Sharing the kinetic energy among the terms of the potential −0.25/r^(3/2) − 4/√r + 2r^(3/2) + r⁶ in four dimensions

In the continuum in four dimensions, H = −∇² + V(r) (ħ = 1, mass ½), with V(r) = −0.25/r^(3/2) − 4/√r + 2r^(3/2) + r⁶. Bound the lowest level E for ℓ = 0, ℓ = 2 and ℓ = 4 by splitting H into four one-term problems. Errors, in brackets, are relative to the kinetic energy.

Bounds are rounded outwards (lower ones down, upper ones up), and the scaled levels ε are rounded down. Errors come from the printed numbers.

Give each term a share x of T = −∇². The lowest level of a sum is at least the sum of the lowest levels, which by scaling are 0.00390625ε/x³ for −0.25/r^(3/2), 4^(4/3) ε/x^(1/3) for −4/√r, 2^(4/7) x^(3/7) ε for 2r^(3/2) and x^(3/4) ε for r⁶. Each ε is the level for coefficients of unit size. It depends on λ, where the centrifugal term is (λ² − ¼)/r². Validated node counts bound ε from below. The best shares make ⟨T⟩ equal in the pieces' own ground states. Next, λ²/r² can have its own shares y, so that a piece's kinetic part is proportional to x(−d²/dr² − 1/(4r²)) + yλ²/r², and its own λ is λ√(y/x). The best y make the pieces agree on ⟨1/r²⟩ too. Moments are uncertified, as is a piece's slack, which is its energy in the true state minus its lowest level. Errors are measured from the middle of the true level's interval.

For ℓ = 0, λ = 1, and the true level has 2.8770 < E < 2.8771, ⟨T⟩ ≈ 5.64 and ⟨1/r²⟩ ≈ 2.83. With ε = −0.0178006, −0.34284, 3.49335 and 6.29849, equal shares give −0.004 − 3.456 + 2.866 + 2.227, or E ≥ 1.63 (22%), and ⟨T⟩ ≈ 0.0534, 4.61, 4.91 and 6.68. Shares 0.0781, 0.216, 0.199 and 0.5069 give −0.146 − 3.628 + 2.599 + 3.784, or E ≥ 2.60 (4.9%), with ⟨T⟩ ≈ 5.61, 5.60, 5.60 and 5.60, and ⟨1/r²⟩ ≈ 4.19, 3.45, 2.88 and 2.45. With both kinds of share:
term | x | y | own λ | ε | level | ⟨1/r²⟩ | share of slack
−0.25/r^(3/2) | 0.015 | 0.117 | 2.7928 | −0.000109482 | −0.1267 | 2.89 | 11%
−4/√r | 0.12 | 0.3 | 1.5811 | −0.279526 | −3.5984 | 2.87 | 46%
2r^(3/2) | 0.19 | 0.2 | 1.0260 | 3.53332 | 2.5769 | 2.88 | 16%
r⁶ | 0.675 | 0.383 | 0.75326 | 5.30416 | 3.9500 | 2.87 | 27%
This sums to E ≥ 2.801 (1.3%), so y removes 73% of the error. The radial function exp(−½(r/b)²) has ⟨H⟩ ≈ 2/b² − 0.226601/b^(3/2) − 3.67625/√b + 3.21672b^(3/2) + 24b⁶. At b = 0.591 that is 5.7260 − 0.4987 − 4.7820 + 1.4615 + 1.0227, so E ≤ 2.930 (0.94%). The radial function exp(−½(r/b)^2.2) has ⟨H⟩ ≈ 2.3805/b² − 0.250358/b^(3/2) − 3.81284/√b + 2.83945b^(3/2) + 13.2355b⁶. At b = 0.65 that is 5.6343 − 0.4777 − 4.7292 + 1.4880 + 0.9982, so E ≤ 2.914 (0.66%).

For ℓ = 2, λ = 3, and the true level has 14.3461 < E < 14.3462, ⟨T⟩ ≈ 12.9 and ⟨1/r²⟩ ≈ 1.02. With ε = −0.0000746152, −0.200595, 6.4089 and 16.0508, equal shares give −0.00002 − 2.02 + 5.26 + 5.67, or E ≥ 8.9 (42%), and ⟨T⟩ ≈ 0.000224, 2.70, 9.01 and 17.0. Shares 0.0162, 0.0775, 0.135 and 0.7713 give −0.069 − 2.987 + 4.037 + 13.210, or E ≥ 14.19 (1.2%), with ⟨T⟩ ≈ 12.7, 12.8, 12.8 and 12.8, and ⟨1/r²⟩ ≈ 1.26, 1.18, 1.08 and 0.987. With both kinds of share:
term | x | y | own λ | ε | level | ⟨1/r²⟩
−0.25/r^(3/2) | 0.0016 | 0.0196 | 10.500 | −0.0000000645593 | −0.0616 | 1.01
−4/√r | 0.025 | 0.0969 | 5.9063 | −0.135377 | −2.9398 | 1.02
2r^(3/2) | 0.092 | 0.153 | 3.8688 | 7.60271 | 4.0634 | 1.02
r⁶ | 0.8814 | 0.7305 | 2.7311 | 14.5809 | 13.2637 | 1.02
This sums to E ≥ 14.325 (0.16%), so y removes 86% of the error. The radial function r² exp(−½(r/b)^2.5) has ⟨H⟩ ≈ 6.53378/b² − 0.147447/b^(3/2) − 3.30038/√b + 3.87314b^(3/2) + 25.3939b⁶. At b = 0.712 that is 12.8886 − 0.2454 − 3.9113 + 2.3269 + 3.3083, so E ≤ 14.368 (0.17%).

For ℓ = 4, λ = 5, and the true level has 27.4672 < E < 27.4673, ⟨T⟩ ≈ 22.1 and ⟨1/r²⟩ ≈ 0.703. With ε = −0.00000449113, −0.149577, 9.1124 and 28.3157, equal shares give −1×10⁻⁶ − 1.51 + 7.48 + 10.01, or E ≥ 15.9 (52%), and ⟨T⟩ ≈ 0.0000135, 2.01, 12.8 and 30.0. Shares 0.00699, 0.0414, 0.0964 and 0.85521 give −0.051 − 2.745 + 4.969 + 25.182, or E ≥ 27.35 (0.53%), with ⟨T⟩ ≈ 22.0, 22.1, 22.1 and 22.1, and ⟨1/r²⟩ ≈ 0.824, 0.787, 0.744 and 0.695. With both kinds of share:
term | x | y | own λ | ε | level | ⟨1/r²⟩
−0.25/r^(3/2) | 0.00063 | 0.00787 | 17.672 | −0.00000000307526 | −0.0480 | 0.718
−4/√r | 0.011 | 0.0485 | 10.499 | −0.0948808 | −2.7089 | 0.704
2r^(3/2) | 0.057 | 0.108 | 6.8825 | 11.5382 | 5.0229 | 0.702
r⁶ | 0.93137 | 0.83563 | 4.7360 | 26.5708 | 25.1911 | 0.703
This sums to E ≥ 27.457 (0.046%), so y removes 91% of the error. The radial function r⁴ exp(−½(r/b)^2.6) has ⟨H⟩ ≈ 11.43039/b² − 0.1151356/b^(3/2) − 3.05966/√b + 4.70791b^(3/2) + 45.6049b⁶. At b = 0.719 that is 22.1107 − 0.1888 − 3.6084 + 2.8703 + 6.3006, so E ≤ 27.485 (0.080%).